Two electrons in a double well, in one dimension

Two electrons (ħ = m = 1) move in the continuum on the whole line, in the potential v(x) = −2 exp(−(x + 1.5)²/0.5625) − 2 exp(−(x − 1.5)²/0.5625). They have the softened Coulomb repulsion w(r) = 2/√(r² + 0.0625). E is the lowest singlet, and E′ the lowest triplet.

Bounds, including those on v, orbital energies and Onsager's cost, are rounded outwards (lower ones down, upper ones up); a tiny safety margin can shift even round values. Gaps come from the printed numbers.

Cutting the line at ±7 with Neumann conditions can only lower E, and v ≥ −0.001 outside. With one or two electrons out there, their repulsion dropped and the rest bounded as below, the energy is at least −1.047 − 0.001 = −1.048 or −2 × 0.001 = −0.002. So a lower bound for |x| < 7 holds on the whole line, up to −1.048.

Inside the cuts, orbitals 1 to 7 have energies of at least −1.047, −0.944, 0.022, 0.044, 0.197, 0.365, 0.615. Dropping w gives E ≥ −2 × 1.047 = −2.094.

Onsager: w is positive definite, so the two electrons with countercharges 0.3 and 0.3 at −1.5 and 1.5 have energy ≥ 0, self-terms included. In place of their repulsion, v gains 0.3w(|x + 1.5|) + 0.3w(|x − 1.5|), at a cost of ½(2 + 0.3² + 0.3²)w(0) + 0.09w(3) ≤ 8.780. The new levels inside the cuts give E ≥ 2 × 0.274 − 8.780 = −8.232, worse than dropping w.

A preliminary trial state gives E ≤ −1.3. Bazley's inequality w ≥ P[P(w + c)⁻¹P]⁻¹P − c holds for any projection P and shift c > 0. If P keeps the orbital products with energy under the cutoff −1.3 + c, all others stay at or above −1.3, and a finite matrix gives the bound. For the orbitals (1,1) alone, ⟨w⟩ ≈ 2.262 would become 1/0.6581 − 0.3 ≈ 1.220 at c = 0.3. The cutoff −1 keeps five singlets and gives −1.311. The best trial state's main configurations in the first eight orbitals have these uncertified weights.
orbitals | energy | in that matrix's lowest state | in the best trial state (hard-wall orbitals)
(1,1) | −2 × 1.047 = −2.094 | 0.5211 | 0.5122
(2,2) | −2 × 0.944 = −1.888 | 0.4691 | 0.4560
(1,3) | −1.047 + 0.022 = −1.025 | 0.0098 | 0.0217
(1,5) | −1.047 + 0.197 = −0.850 | left out | 0.0064
(2,4) | −0.944 + 0.044 = −0.900 | left out | 0.0018
(2,6) | −0.944 + 0.365 = −0.579 | left out | 0.0011
(1,7) | −1.047 + 0.615 = −0.432 | left out | 0.0004
all others | – | under 0.0005 | 0.0004

Rayleigh–Ritz with walls at ±7 gives upper bounds, and gaps are relative to w's effect, 0.791.
c | cutoff | Neumann states | lower | upper | gap | time
0.3 | −1 | 5 | −1.311 | −1.235 | 9.6% | 30 ms
1.5 | 0.2 | 18 | −1.3036 | −1.3019 | 0.21% | 30 ms
3 | 1.7 | 46 | −1.30338 | −1.30324 | 0.018% | 30 ms
10 | 8.7 | 163 | −1.303349 | −1.303298 | 0.0064% | 50 ms
30 | 28.7 | 488 | −1.303346 | −1.303304 | 0.0053% | 0.21 s
At the fixed cutoff 8.7, c = 0.5 gives −1.303372, c = 5 gives −1.303355, c = 10 gives −1.303349 and c = 11 gives only the omitted states' 8.7 − 11 = −2.3. Altogether −1.303346 ≤ E ≤ −1.303304.

The same method encloses the other state.
state | bound without w (inside the cuts) | main orbitals and weight | lower | upper | minus E
lowest triplet | −1.991 | (1,2), 97% | −1.302315 | −1.302272 | [0.000989, 0.001074]

Other repulsions give:
w | E | E′ − E (≥ 0 by Lieb–Mattis)
0.2/√(r² + 0.0625) | [−1.94880, −1.94878] | [0.03154, 0.03157]
0.5/√(r² + 0.0625) | [−1.82255, −1.82252] | [0.01222, 0.01227]
1/√(r² + 0.0625) | [−1.64099, −1.64097] | [0.00446, 0.00450]
3/√(r² + 0.0625) | [−1.049, −0.982] | [0, 0.067]